An infinite checkered ladder of PbSn, with a cell of 10.8 bohr and model ions

The chain runs along x with period a = 10.8 bohr, and each cell holds Pb at (0, 2.7, 0), (1/2, −2.7, 0) and Sn at (0, −2.7, 0), (1/2, 2.7, 0), given as (x/a, y, z) with y and z in bohr. The atoms are clamped model ions, with Z = 4, r_c = 1.15 for Pb, and Z = 4, r_c = 1.1 for Sn. They repel as point charges, and attract an electron by −Z[erf(2r/r_c + 2) + erf(2r/r_c − 2)]/2r. Electrons, N = 16 per cell, move in all of three-dimensional space with kinetic energy p²/2 and repulsion 1/r (atomic units). Bound the ground-state energy per cell, e, in the limit of long periodic supercells. Then do the same for a second geometry (alternating linear chain), with N = 8. That chain runs along x with period a = 10.3 bohr, and each cell holds Pb at (0, 0, 0) and Sn at (1/2, 0, 0), given as (x/a, y, z) with y and z in bohr.

Bounds are rounded outwards (lower ones down, upper ones up). Gaps, percentages and bounds on energy differences come from the printed numbers.

From below. Replace the repulsion by erf(r/s)/r with s = 2.1, which is smaller and has a positive Fourier transform. Its energy then lies above its tangent at any reference charge (Onsager). Neutralize each ion by Gaussian clouds ∝ exp(−r²/w²), with the charges Pb 4 (w = 2.3); Sn 4 (w = 2.2). The electrons become independent, and a cloud of charge q adds q erf(r/√(w² + s²))/r to its ion's potential, which makes it short-ranged:

r | 0.6 | 1 | 3 | 4 | 6
Pb | 0.84 | −0.023 | −0.23 | −0.069 | −0.0043
Sn | 0.80 | −0.16 | −0.22 | −0.063 | −0.0035

The constants per cell are −N/(s√π) = −4.299 for the electrons' self-energy, −9.473 for the clouds', and 0.843 from the leftover repulsions Σqq′ erfc(d/√(w² + w′² + s²))/d between sites at distance d. They come from these pairs, at unrounded d:

pair | d | number per cell | energy
Pb–Sn | 5.400 | 6 | 0.804
Pb–Pb | 7.637 | 2 | 0.022
Sn–Sn | 7.637 | 2 | 0.017
others | – | – | 0.0004

Neumann walls can only lower the levels, so cut space at a centred tube of cross-section 18 × 12. Outside it the potential exceeds −0.016, so nothing there lies below the Fermi level, −0.0803. Each screened ion's potential is negative from the walls on, so adding its mirror images lowers the potential inside and makes it periodic. Those bands are certified with 3622 cosine and plane waves, where a Schur complement for the others costs 0.0034, and on 15 k-points, where concavity in k costs 0.0030. With both allowances they sum to at least −3.754, and the occupied ones, with all but the farthest waves' part of that complement, are:

band | parity | near k = 0 | sampled range | electrons | energy
1 | even in z | −0.426 | −0.426 to −0.386 | 2 | −0.825
2 | even in z | −0.344 | −0.386 to −0.341 | 2 | −0.707
3 | even in z | −0.284 | −0.323 to −0.284 | 2 | −0.617
4 | even in z | −0.231 | −0.299 to −0.216 | 2 | −0.504
5 | even in z | −0.188 | −0.208 to −0.129 | 2 | −0.335
6 | even in z | −0.166 | −0.166 to −0.123 | 2 | −0.296
7 | even in z | −0.162 | −0.162 to −0.045 | 1.6 | −0.180
8 | odd in z | −0.138 | −0.138 to −0.098 | 2 | −0.250
9 | odd in z | −0.075 | −0.098 to −0.063 | 0.4 | −0.036
The energies total −3.750. Concavity, the farthest waves and rounding take off another 0.004.

From above. Take Bloch orbitals that vanish on the walls (3120 waves, periodic parts frozen around each of 5 k-points). Confining the electric field to the tube can only raise its energy (Thomson), which bounds the electrostatics by an Ewald sum over mirror images, whose cores only repel. The freezing damps exchange at separation r by no more than a factor 1 − (r/29)², and what lies beyond is negative and dropped.

trial state | kinetic | ions and Hartree ≤ | exchange ≤ | e ≤ | time
unpolarized | 4.186 | −14.181 | −3.307 | −13.30 | 3 s

The lower bound depends on the clouds as follows, each with its own s. The sums list the three constants in the order above, and gaps are relative to the trial state's exchange energy.

clouds | s | constants + bands | e ≥ | gap to −13.30, over 3.307 | time
points (w = 0) | 3 | −3.009 − 12.036 + 0.197 − 3.310 | −18.16 | 147% | 5 s
Pb 4 (w = 2.3); Sn 4 (w = 2.2) | 2.1 | −4.299 − 9.473 + 0.843 − 3.754 | −16.69 | 103% | 5 s

At fixed clouds, s trades two losses, measured here in the best trial state: the dropped repulsion erfc(r/s)/r, mirror images included, and the energy of the density's fluctuations about its mean.

s | dropped repulsion | fluctuations | constants + bands | e ≥
0.95 | 0.280 | 6.44 | −9.502 − 10.878 + 0.392 − 0.772 | −20.76
1.5 | 0.714 | 3.23 | −6.018 − 10.267 + 0.551 − 1.727 | −17.47
2.1 | 1.42 | 1.83 | −4.299 − 9.473 + 0.843 − 3.754 | −16.69
2.6 | 2.18 | 1.24 | −3.472 − 8.788 + 1.196 − 5.903 | −16.97
3.2 | 3.24 | 0.840 | −2.821 − 8.002 + 1.757 − 8.808 | −17.88

The walls can also be moved in. The spreads are the electrons' uncertified rms y and z.

tube | potential outside ≥ | e ≥ (Neumann) | spread | e ≤ (Dirichlet) | spread
13 × 7 | −0.50 | −20.82 | all at the floor | −12.49 | 3.03, 1.27
16 × 10 | −0.070 | −16.74 | 3.03, 1.63 | −13.23 | 3.12, 1.52
18 × 12 | −0.016 | −16.69 | 3.01, 1.59 | −13.30 | 3.12, 1.64

So −16.69 ≤ e ≤ −13.30, a gap of 0.212 per electron. Per cell it is 103% of the trial exchange energy and 25% of the upper bound's size. Narrowing the tube to 13 × 7 costs 4.13 below and 0.81 above, and there the proved floor outside, which is not sharp, limits the Fermi level. At s = 2.1 the two losses make up 41.9% and 54.0% of the gap, and the band sum's allowances 0.2%, which leaves 3.9% for the rest.

The second chain. With s = 2.2 and the clouds Pb 4 (w = 2.3); Sn 4 (w = 2.2), the pair terms include 0.371 from 2 Pb–Sn at 5.150. In a tube of 12 × 12, the floor outside is −0.0094 and the bands fill to −0.103:

band | parity | near k = 0 | sampled range | electrons | energy
1 | even in y, even in z | −0.406 | −0.406 to −0.371 | 2 | −0.784
2 | even in y, even in z | −0.237 | −0.348 to −0.237 | 2 | −0.596
3 | even in y, even in z | −0.207 | −0.207 to −0.017 | 1.25 | −0.198
4 | even in y, odd in z | −0.124 | −0.124 to −0.085 | 1.37 | −0.161
5 | odd in y, even in z | −0.124 | −0.124 to −0.085 | 1.38 | −0.161
The energies total −1.900. Concavity, the farthest waves and rounding take off another 0.002.

trial state | kinetic | ions and Hartree ≤ | exchange ≤ | e ≤ | time
unpolarized | 2.063 | −7.046 | −1.600 | −6.58 | 3 s

clouds | s | constants + bands | e ≥ | gap to −6.58, over 1.600 | time
points (w = 0) | 3.1 | −1.456 − 5.824 + 0.117 − 1.784 | −8.95 | 148% | 3 s
Pb 4 (w = 2.3); Sn 4 (w = 2.2) | 2.2 | −2.052 − 4.668 + 0.372 − 1.902 | −8.25 | 104% | 3 s

s | dropped repulsion | fluctuations | constants + bands | e ≥
0.99 | 0.141 | 3.08 | −4.559 − 5.420 + 0.180 − 0.392 | −10.20
1.5 | 0.327 | 1.65 | −3.009 − 5.134 + 0.239 − 0.818 | −8.73
2.2 | 0.698 | 0.867 | −2.052 − 4.668 + 0.372 − 1.902 | −8.25
2.8 | 1.10 | 0.560 | −1.612 − 4.260 + 0.535 − 3.073 | −8.41
3.3 | 1.46 | 0.411 | −1.368 − 3.939 + 0.702 − 4.109 | −8.72

tube | potential outside ≥ | e ≥ (Neumann) | spread | e ≤ (Dirichlet) | spread
7 × 7 | −0.27 | −8.99 | some at the floor | −5.90 | 1.32, 1.32
10 × 10 | −0.040 | −8.30 | 1.69, 1.69 | −6.51 | 1.55, 1.55
12 × 12 | −0.0094 | −8.25 | 1.66, 1.66 | −6.58 | 1.71, 1.62

So −8.25 ≤ e ≤ −6.58, a gap of 0.209 per electron. Per formula unit (2 in the first cell and 1 in the second), the second energy minus the first lies between −1.60 and 1.77, though the upper bounds alone differ by 0.07.